Two unequal rooms joined by two doors

The hard box 0 < x < 18, 0 < y < 9 has a thin hard wall at x = 11, open for 0 < y < 3 and 5 < y < 6. Bound the lowest levels of the continuum −∇².

Bounds, including those on the lowest level's shift, are rounded outwards (lower ones down, upper ones up). Gaps, percentages and the shift come from the printed numbers.

Without the wall, the first levels are 5π²/324 = 0.1523 and 2π²/81 = 0.2437. With the doors shut, the first is 202π²/9801 = 0.203414. At energy E, the mode sin qy with q = mπ/9 has κ = √(q² − E), and with unit value at the wall and zero at both ends, its slope drops there by D = κ(coth 11κ + coth 7κ).

Weinstein's method lowers the levels by relaxing ψ = 0 on the wall to the single condition ∫gψ dy = 0. Take g = 12 on (3, 3.25), 5 on (3.25, 4.75), 10 on (4.75, 5), 11 on (6, 6.25) and 2 on (6.25, 9), so that G = ∫g sin qy dy = [12 cos(3q) − 7 cos(13q/4) + 5 cos(19q/4) − 10 cos(5q) + 11 cos(6q) − 9 cos(25q/4) − 2 cos(9q)]/q. At E = 0.2:

m | κ | D | G | G²/D ≤
1 | 0.27955864i | −4.3147 | 17.20181 | −68.58
2 | 0.5361 | 1.073 | −2.076 | 4.02
3 | 0.9469 | 1.894 | −4.429 | 10.36
4 | 1.3227 | 2.645 | −5.982 | 13.53
5 | 1.687 | 3.374 | 1.775 | 0.94
6 | 2.046 | 4.092 | 3.731 | 3.41
7 | 2.402 | 4.804 | 1.939 | 0.79
8 | 2.7565 | 5.513 | −2.289 | 0.96
9 | 3.1096 | 6.219 | 1.926 | 0.60
10 | 3.462 | 6.924 | −3.432 | 1.71

The later terms add at most 15.33, for a total of at most −16.93. A negative total means that the constraint removes the one level below E, so λ₁ ≥ 0.2. From above, let ψ solve −∇²ψ = Eψ in each room. Across the doors it is piecewise linear, with 0 at the ends and 3 at 1.5, 3 at 2.5 and 2 at 5.5. Its transform is F = [2 sin(3q/2) + 6 sin(5q/2) − 6 sin(3q) − 4 sin(5q) + 8 sin(11q/2) − 4 sin(6q)]/q². At E = 0.202:

m | κ | D | F | F²D ≤
1 | 0.283113i | −10.47 | 4.221 | −186.5
2 | 0.5342 | 1.069 | 4.380 | 20.6
3 | 0.9458 | 1.892 | 4.071 | 31.4
4 | 1.322 | 2.644 | 3.447 | 31.5
5 | 1.6865 | 3.373 | 0.020 | 0.1
6 | 2.0456 | 4.091 | −1.974 | 16.0
7 | 2.402 | 4.804 | −0.537 | 1.4
8 | 2.756 | 5.512 | −0.104 | 0.1
9 | 3.1093 | 6.219 | −0.405 | 1.1
10 | 3.4616 | 6.923 | 0.864 | 5.2

The later terms add at most 30.6, for a total of at most −48.5. This has the sign of ∫|∇ψ|² − Eψ², so λ₁ ≤ 0.202. With several functions of each kind the sums become matrices, whose negative eigenvalues count the levels. The first row below starts afresh, with a constant g on each piece of wall and a single hat function in each door, and later rows subdivide these, most finely near the wall's tips.

functions g, ψ | λ₁ | λ₂ | λ₃ | λ₄ | λ₁'s gap/shift | time
2, 2 | 0.2000 to 0.2020 | 0.3102 to 0.3173 | 0.4353 to 0.4419 | 0.5565 to 0.5650 | 88% | 0.1 s
10, 6 | 0.20099 to 0.20133 | 0.3136 to 0.3149 | 0.4382 to 0.4394 | 0.5627 to 0.5635 | 15% | 0.2 s
18, 14 | 0.201106 to 0.201188 | 0.3140 to 0.3144 | 0.4386 to 0.4389 | 0.5630 to 0.5632 | 3.6% | 0.2 s
36, 32 | 0.2011422 to 0.2011491 | 0.3141 to 0.3143 | 0.4387 to 0.4388 | 0.5630 to 0.5632 | 0.30% | 0.5 s

The shift of λ₁ from the shut room is 0.002264 to 0.002272, and the table divides by the first. That is 4.4% of what removing the wall would give, with 44% of it open.